The equation of state of the ionic Hubbard model on the Lieb lattice

Spin-½ electrons move on an infinite two-dimensional lattice with sites A, B and C in each cell. Each cell's bonds, with the far end's cell offset in brackets, are A–B, A–C, B–A(1,0), C–A(0,1). Coordination numbers are 4 for A, and 2 for B and C.

  H = −Σ_bonds t T_ij + Σ_sites [U d_i + ε n_i],

with T_ij = Σ_σ (c†_iσ c_jσ + h.c.), n_i = n_i↑ + n_i↓ and d_i = n_i↑ n_i↓. Here t = 1 and U = 6; ε = −3 on A; ε = 3 on B and C. Let e(n) be the ground-state energy per site at n electrons per site. What do bounds on it prove about the chemical potential, the charge gap at n = 1 and phase separation?

Bounds are rounded outwards (lower ones down, upper ones up), the lines' intercepts down and trial values Φ up. Percentages come from the printed numbers.

Lower bounds come from Anderson's argument. In a symmetry-averaged state equivalent terms have equal means, so one cell of H − μ Σ n_i has the same mean as any cluster operator h with the same total coefficient for each type of term. That mean is at least the lowest level of h over all particle numbers. The equivalent sites are B ~ C. The coefficients are optimized on the sites B01 C10 A11 B11, and then on A01 B01 A10 C10 A11 B11 C11 A12, there with T_ij and S_i·S_j allowed on further pairs (S_i the spin at i), in 13 s a point. Sites are named by position, so B10 is site B of cell (1,0). Upper bounds are from mean-field states or strips in matrix-product states of bond dimension up to 64. The gap between the two is given relative to the energy that the upper bound gains over uncorrelated sites, filled at random so as to minimize just the on-site terms.

At n = 1, with sites numbered from 1 as listed, the coefficients on four sites, at μ = 3.4, round to
  h = −4(T_13 + T_23 + T_34)/3 + 6 d_3 + 12(d_1 + d_2 + d_4)/3 − 6.4 n_3 − 0.8(n_1 + n_2 + n_4)/3.
With 0, 1, 2, … electrons the lowest levels are about 0.00, −7.17, −10.509, −10.557, −10.557, −8.88, −5.47, −1.17, 3.60. The proved minimum gives e ≥ [−10.5568 + 3.4 × 3]/3 ≥ −0.119.

The table's other lower bounds, including all those on 8 sites, come from separate certificates that are not shown. Unless stated otherwise, what follows uses the better lower bound in each row. Each certificate holds at every density, as a line of slope μ below e(n).
n | lower bound, 4 sites | lower bound, 8 sites | upper bound | uncorrelated sites | gap | the better bound's line
1/3 | −1.313 | −1.215 | −1.204 | −1.000 | 5.4% | −0.523 − 2.076n
2/3 | −1.242 | −1.059 | −0.952 | 0 | 11% | −2.925 + 2.799n
1 | −0.119 | 0.068 | 0.189 | 1.000 | 15% | −3.838 + 3.906n
4/3 | 1.683 | 1.765 | 1.788 | 2.000 | 11% | −7.733 + 7.123n
5/3 | 4.678 | 4.708 | 4.802 | 5.000 | 47% | −10.469 + 9.106n
Exactly, e(0) = 0 and e(2) = 8.

Since e is convex, its slopes on either side of n lie between those of any chords to a lower and a higher density. The best chords give:
  n = 1/3: μ ≥ (−1.215 − 0)/(1/3) ≥ −3.65 and μ ≤ (−0.952 + 1.215)/(1/3) ≤ 0.79
  n = 2/3: μ ≥ (−1.059 + 1.204)/(1/3) ≥ 0.43 and μ ≤ (0.189 + 1.059)/(1/3) ≤ 3.75
  n = 1: μ ≥ (0.068 + 0.952)/(1/3) ≥ 3.06 and μ ≤ (1.788 − 0.068)/(1/3) ≤ 5.16
  n = 4/3: μ ≥ (1.765 − 0.189)/(1/3) ≥ 4.72 and μ ≤ (4.802 − 1.765)/(1/3) ≤ 9.12
  n = 5/3: μ ≥ (4.708 − 1.788)/(1/3) ≥ 8.76 and μ ≤ (8 − 4.708)/(1/3) ≤ 9.88
The charge gap at n = 1, the jump of the slope, is at most 5.16 − 3.06 = 2.1. Chords cannot show that it is positive.

If two densities coexist, e is linear between them. That rules out these pairs, and any that enclose them:
  0 and 2/3: mixed with weights 1/2 and 1/2, they have energy at least −0.530, but e(1/3) ≤ −1.204;
  1/3 and 1: mixed with weights 1/2 and 1/2, they have energy at least −0.574, but e(2/3) ≤ −0.952;
  2/3 and 4/3: mixed with weights 1/2 and 1/2, they have energy at least 0.353, but e(1) ≤ 0.189;
  1 and 5/3: mixed with weights 1/2 and 1/2, they have energy at least 2.388, but e(4/3) ≤ 1.788;
  4/3 and 2: mixed with weights 1/2 and 1/2, they have energy at least 4.882, but e(5/3) ≤ 4.802.

At a given μ the density minimizes e − μn. A line a + sn and a trial value Φ of e − μn then require a + (s − μ)n ≤ Φ.
  At μ = 0 the state with n = 1/3 reaches −1.204, so n ≥ (−1.204 + 0.523)/(−2.076) ≥ 0.32 and n ≤ (−1.204 + 2.925)/2.799 ≤ 0.62.
  At μ = 2.5 the state with n = 2/3 reaches −2.618, so n ≥ (−2.618 + 0.523)/(−2.076 − 2.5) ≥ 0.45 and n ≤ (−2.618 + 3.838)/(3.906 − 2.5) ≤ 0.87.
  At μ = 4.5 the state with n = 1 reaches −4.311, so n ≥ (−4.311 + 2.925)/(2.799 − 4.5) ≥ 0.81 and n ≤ (−4.311 + 7.733)/(7.123 − 4.5) ≤ 1.31.
  At μ = 7 the state with n = 4/3 reaches −7.545, so n ≥ (−7.545 + 3.838)/(3.906 − 7) ≥ 1.19 and n ≤ (−7.545 + 10.469)/(9.106 − 7) ≤ 1.39.